Free energy of the four-state Potts model with couplings of both signs on the trellis lattice with two types of bond

The infinite trellis lattice has sites A and B in each cell (x,y). With a bare letter meaning cell 0, the bonds of type 1 are the translates of A–A(1,0), A–B, A–B(−1,0) and B–B(1,0); those of type 2 are the translates of A–B(0,−1). Each site has one of the colours a, b, c, d, and δᵢⱼ is 1 for equal colours and 0 otherwise. The Boltzmann weight has a factor (1/3)^δᵢⱼ for each bond of type 1 and 10^δᵢⱼ for each bond of type 2. Z sums these weights on a box of N sites with free boundaries. Bound p = lim (ln Z)/N, which is −βf per site.

Bounds are rounded outwards (lower ones down, upper ones up). Gaps and percentages come from the printed numbers.

Label sublattices by x − y mod 3, and give the states a, b, c, d independent probabilities (41/48, 1/48, 1/48, 5/48) on A₀ and B₁; (1/48, 41/48, 1/48, 5/48) on A₁ and B₂; (1/48, 1/48, 41/48, 5/48) on A₂ and B₀. By Gibbs–Bogoliubov, p is at least any state's entropy plus its mean log weight, here 0.5315 + (3/32) ln(1/3) + 0.3707 ln 10, so p ≥ 1.2820.

Order the sites by y, then x, then letter, and write the weight as a product of one factor W per site, which depends on that site and on a few earlier ones, its shield. Summing over the last site turns its W into a number R(shield), and so on backwards, so each site multiplies Z by between min R and max R. Moving a positive factor from some sites in one W to their translates in another leaves p unchanged, and can make R more even. Each site is numbered 0, and its shield 1, 2, … is the first k of its list, but always includes those before the semicolon, with which it interacts.
A: B(−1,0), A(−1,0), B(0,−1); B(1,−1), B(2,−1), B(3,−1), B(4,−1), B(−2,0)
B: A, B(−1,0); B(1,−1), B(2,−1), B(3,−1), B(−2,0), B(4,−1), B(−3,0)
Shield states are listed up to permuting the colours.

With nothing moved, only the sites that interact with site 0 matter.
A: W = (1/3)^(δ₀₁ + δ₀₂) · 10^δ₀₃, so R(aaa) = 10/9 + 3 = 37/9, R(aab) = 1/9 + 10 + 2 = 109/9, R(aba) = R(abb) = 10/3 + 1/3 + 2 = 17/3, R(abc) = 2×1/3 + 10 + 1 = 35/3.
B: W = (1/3)^(δ₀₁ + δ₀₂), so R(aa) = 1/9 + 3 = 28/9, R(ab) = 2×1/3 + 2 = 8/3.
Hence 37/9 × 8/3 ≤ e^(2p) ≤ 109/9 × 28/9, and 1.197 ≤ p ≤ 1.815.

At k = 2, move factors from 1,2 of B to 0,1 of A.
A: W = (1/3)^(δ₀₁ + δ₀₂) · 10^δ₀₃ · (6/5)^δ₀₁, so R(aaa) = 4/3 + 3 = 13/3, R(aab) = 2/15 + 10 + 2 = 182/15, R(aba) = 4 + 1/3 + 2 = 19/3, R(abb) = 2/5 + 10/3 + 2 = 86/15, R(abc) = 2/5 + 1/3 + 10 + 1 = 176/15.
B: W = (1/3)^(δ₀₁ + δ₀₂) · (5/6)^δ₁₂, so R(aa) = 5/54 + 3×5/6 = 70/27, R(ab) = 2×1/3 + 2 = 8/3.
Hence 13/3 × 70/27 ≤ e^(2p) ≤ 182/15 × 8/3, and 1.209 ≤ p ≤ 1.739.

At k = 3, move factors from 1,3 of A to 0,3 of B; 1,2 of B to 0,1 of A and 2,3 of A to 1,3 of B.
A: W = (1/3)^(δ₀₁ + δ₀₂) · 10^δ₀₃ · (11/6)^δ₁₃ · (5/4)^δ₀₁ · (4/3)^δ₂₃, so R(aaa) = 275/81 + 3×22/9 = 869/81, R(aab) = 5/36 + 10 + 2 = 437/36, R(aba) = 275/36 + 11/18 + 2×11/6 = 143/12, R(abb) = 5/9 + 40/9 + 2×4/3 = 23/3, R(abc) = 5/12 + 1/3 + 10 + 1 = 47/4.
B: W = (1/3)^(δ₀₁ + δ₀₂) · (6/11)^δ₀₃ · (4/5)^δ₁₂ · (3/4)^δ₁₃, so R(aaa) = 2/55 + 3×3/5 = 101/55, R(aab) = 4/45 + 24/55 + 2×4/5 = 1052/495, R(aba) = 3/22 + 1/4 + 2×3/4 = 83/44, R(abb) = 1/3 + 2/11 + 2 = 83/33, R(abc) = 2×1/3 + 6/11 + 1 = 73/33.
Hence 23/3 × 101/55 ≤ e^(2p) ≤ 437/36 × 83/33, and 1.322 ≤ p ≤ 1.710.

At k = 4, move factors from 2,3 of A to 0,4 of A; 1,2 of A to 0,1 of B; 1,3 of A to 0,3 of B; 3,4 of A to 2,0 of B and 1,2 of B to 0,1 of A.
A: W = (1/3)^(δ₀₁ + δ₀₂) · 10^δ₀₃ · (7/12)^(δ₀₄ − δ₂₃) · (10/11)^δ₁₂ · (14/9)^δ₁₃ · (14/11)^δ₃₄ · (6/5)^δ₀₁, so R(aaaa) = 2.400 + 3×3.085 ≈ 11.66, R(aaab) = 9.495, R(aaba) = 10.98, R(aabb) = 9.218, R(aabc) = 10.65, R(abaa) = 9.239, R(abab) = 9.636, R(abac) = 9.204, R(abba) = 9.543, R(abbb) = 9.479, R(abbc) = 0.686 + 5.714 + 1 + 1.714 = 9.114, R(abca) = 11.57, R(abcb) = 11.59, R(abcc) = 9.630, R(abcd) = 11.32.
B: W = (1/3)^(δ₀₁ + δ₀₂) · (11/10)^δ₀₁ · (9/14)^δ₀₃ · (11/14)^δ₀₂ · (5/6)^δ₁₂, so R(aaaa) = R(aaab) = 0.0514 + 3×0.8333 ≈ 2.551, R(aaba) = R(aabb) = R(aabc) = 0.080 + 0.536 + 2×0.833 = 2.282, R(abaa) = R(abab) = R(abac) = 0.236 + 0.262 + 2 = 2.498, R(abba) = R(abbb) = R(abbc) = 0.367 + 0.168 + 2 = 2.535, and otherwise R = 2.271.
Hence, rounding outwards, 9.114 × 2.271 ≤ e^(2p) ≤ 11.66 × 2.552, and 1.515 ≤ p ≤ 1.697.

Next, arbitrary moved factors are optimized for each side separately, the lower one by a local search. The upper bound is then the Markov entropy decomposition, which replaces the entropy per site by that of a site given its shield. Gaps are relative to Δ = p − 1.1248, the gain over uniformly random states, which is 0.488 at the midpoint of the best bounds.
k | shield states | p ≥ | p ≤ | gap/Δ | time
2 | 7 | 1.347 | 1.724 | 77% | 0.08 s
3 | 10 | 1.347 | 1.690 | 70% | 0.08 s
4 | 30 | 1.593 | 1.629 | 7.4% | 0.08 s
5 | 102 | 1.608 | 1.622 | 2.9% | 0.1 s
6 | 374 | 1.6095 | 1.6175 | 1.6% | 0.2 s
7 | 1,430 | 1.6108 | 1.6163 | 1.1% | 0.9 s
8 | 5,590 | 1.6119 | 1.6144 | 0.51% | 11 s

Adding B(1,−1) for A and B(2,−1) for B at k = 4 divides the gap by 9.5, while adding B(1,−1) for B at k = 3 removes 9.0% of it. The Bethe approximation, 1.6110, lies 0.18% of Δ below the best lower bound. At k = 6, the upper bound is 1.815 with nothing moved, no better with one-site factors, 1.6414 with pairs, 1.6205 with triples and 1.6175 with four-site factors, as with all factors.

The local distribution that attains the k = 8 upper bound has, uncertified, ⟨δᵢⱼ⟩ = 0.104 on type 1 and ⟨δᵢⱼ⟩ = 0.803 on type 2, against 0.047 and 0.741 in the product state. With the weight 10^(δᵢⱼ) changed to w^(δᵢⱼ), w = 8 gives p ≤ 1.5271 and w = 25/2 gives p ≤ 1.7060. As p is convex in ln w, with slope (1/2)⟨δᵢⱼ⟩ on type 2, chords to p ≥ 1.6119 prove 0.760 ≤ ⟨δᵢⱼ⟩ ≤ 0.844, averaged over bonds of type 2.